Delsarte–Yudin bounds for 160 particles on the sphere S²⁰ with the Gaussian core exp(−1.2r²)

N = 160 classical particles lie on the unit sphere in ℝ²¹, and r is the chord between two. The energy E sums exp(−1.2r²) over all 12720 pairs, and E₀ is its minimum.

Bounds are rounded outwards (lower ones down, upper ones up). Gaps come from the printed bounds, and shares of the gap are rounded so that they add up.

With t = x·y = 1 − r²/2, a pair has f(t) = exp(2.4t − 2.4). The zonal polynomials of S²⁰ are P₁ = t, P₂ = (21t² − 1)/20, P₃ = (23t³ − 3t)/20, P₄ = (575t⁴ − 138t² + 3)/440, … By the addition theorem, each structure factor S_k = 1 + (1/80) Σ_pairs P_k(t) is a sum of squares. For h = Σ c_k P_k,
E = 12800 c₀ − 80 h(1) + Σ_pairs (f − h) + 80 Σ_(k≥1) c_k S_k,
so E₀ ≥ 12800 c₀ − 80 h(1) if h ≤ f and c₁, c₂, … ≥ 0.

Where should h touch f? The uniform moments are ⟨t^j⟩ = 0, 1/21, 0, 1/161, … If S₁ to S_m vanished, a particle's 159 partners would have Σ t^j = 160⟨t^j⟩ − 1 = −1, 139/21, −1, −1/161, … up to j = m. Rule m, the Gauss or Radau quadrature for these sums, puts w partners at each root t of a polynomial. As f's derivatives are nonnegative, its Hermite interpolant there is an h ≤ f. Each has c_k ≥ 0, and proves E₀ ≥ 80 Σ w f. The last column is the rule's own 1 + Σ w P_(m+1)(t), which no real configuration can make negative. All entries are calculated from the unrounded t and w.
m | polynomial | t (w) | f(t) | lower bound | S_(m+1)
1 | 159t + 1 | −0.006 (159) | 0.08936 | 1136 | −6.9
2 | (t + 1)(1659t − 59) | −1 (6.43), 0.036 (152.57) | 0.008230, 0.09880 | 1210.1 | −6.2
3 | 1449t² + 210t − 59 | −0.287 (54.96), 0.142 (104.04) | 0.04557, 0.1275 | 1261.86 | 0.55
At m = 4 the rule needs w = −0.70 at t = −1. Rule 3 has S₅ = 1.4, S₆ = 1.1, S₇ = 0.88, S₈ = 0.97, S₉ = 1.0, and nothing negative up to k = 16, so by duality those degrees add nothing.

For an explicit h of degree 3, round the nodes to −0.3, −0.3, 0.15, 0.15 (doubled where h is tangent). Calculated unrounded and shown to 6 decimals, f's divided differences are
order 0: 0.044157, 0.044157, 0.130029, 0.130029
order 1: 0.105977, 0.190826, 0.312069
order 2: 0.188552, 0.269429
order 3: 0.179727
h = 0.044157 + 0.105977(t + 0.3) + 0.188552(t + 0.3)² + 0.179727(t + 0.3)²(t − 0.15)
= 0.090494 + 0.219108t + 0.269429t² + 0.179727t³
= 0.103324 + 0.242551 P₁ + 0.256599 P₂ + 0.156285 P₃.
Here f − h = (t + 0.3)²(t − 0.15)² f⁽⁴⁾(ξ)/24 ≥ 0, h(1) = 0.758759 and E₀ ≥ 1261.8.

The best of 54 numerical descents has, numerically, 160 inequivalent sites, with t from −0.504 to 0.293. Its verified energy gives 1261.86 ≤ E₀ ≤ 1263.25. Random positions average 1322.48, so the correlation energy (the amount that the upper bound saves) is 59.23. Relative to the correlation energy, the gap is 215% at degree 1, 90% at 2 and 2.3% at 3.

Of the remaining gap of 1.39, Σ (f − h) supplies 95.3% (all shares are uncertified, and from unrounded values). Here the trial's pairs are assigned to the relaxed optimum's nearest shell in t:
r | partners, relaxed | partners, trial | share of gap
1.310 | 104 | 106.19 | 57.5%
1.604 | 55.0 | 52.81 | 37.8%
The S_k supply 4.7%. Forbidding P_k at degree 3 adds the last column to the relative gap. A 0 means zero within the solvers' tolerance.
k | c_k | relaxed S_k | trial S_k | share of gap | loss
1 | 0.242 | 0 | 5.0×10⁻⁹ | under 0.1% | 1300%
2 | 0.256 | 0 | 8.7×10⁻⁵ | 0.1% | 211%
3 | 0.157 | 0 | 0.0051 | 4.6% | 87%

No slack term can exceed the gap, so a ground state has S₁ ≤ 1.39/(80c₁) ≤ 0.072, or |Σx| ≤ 3.4.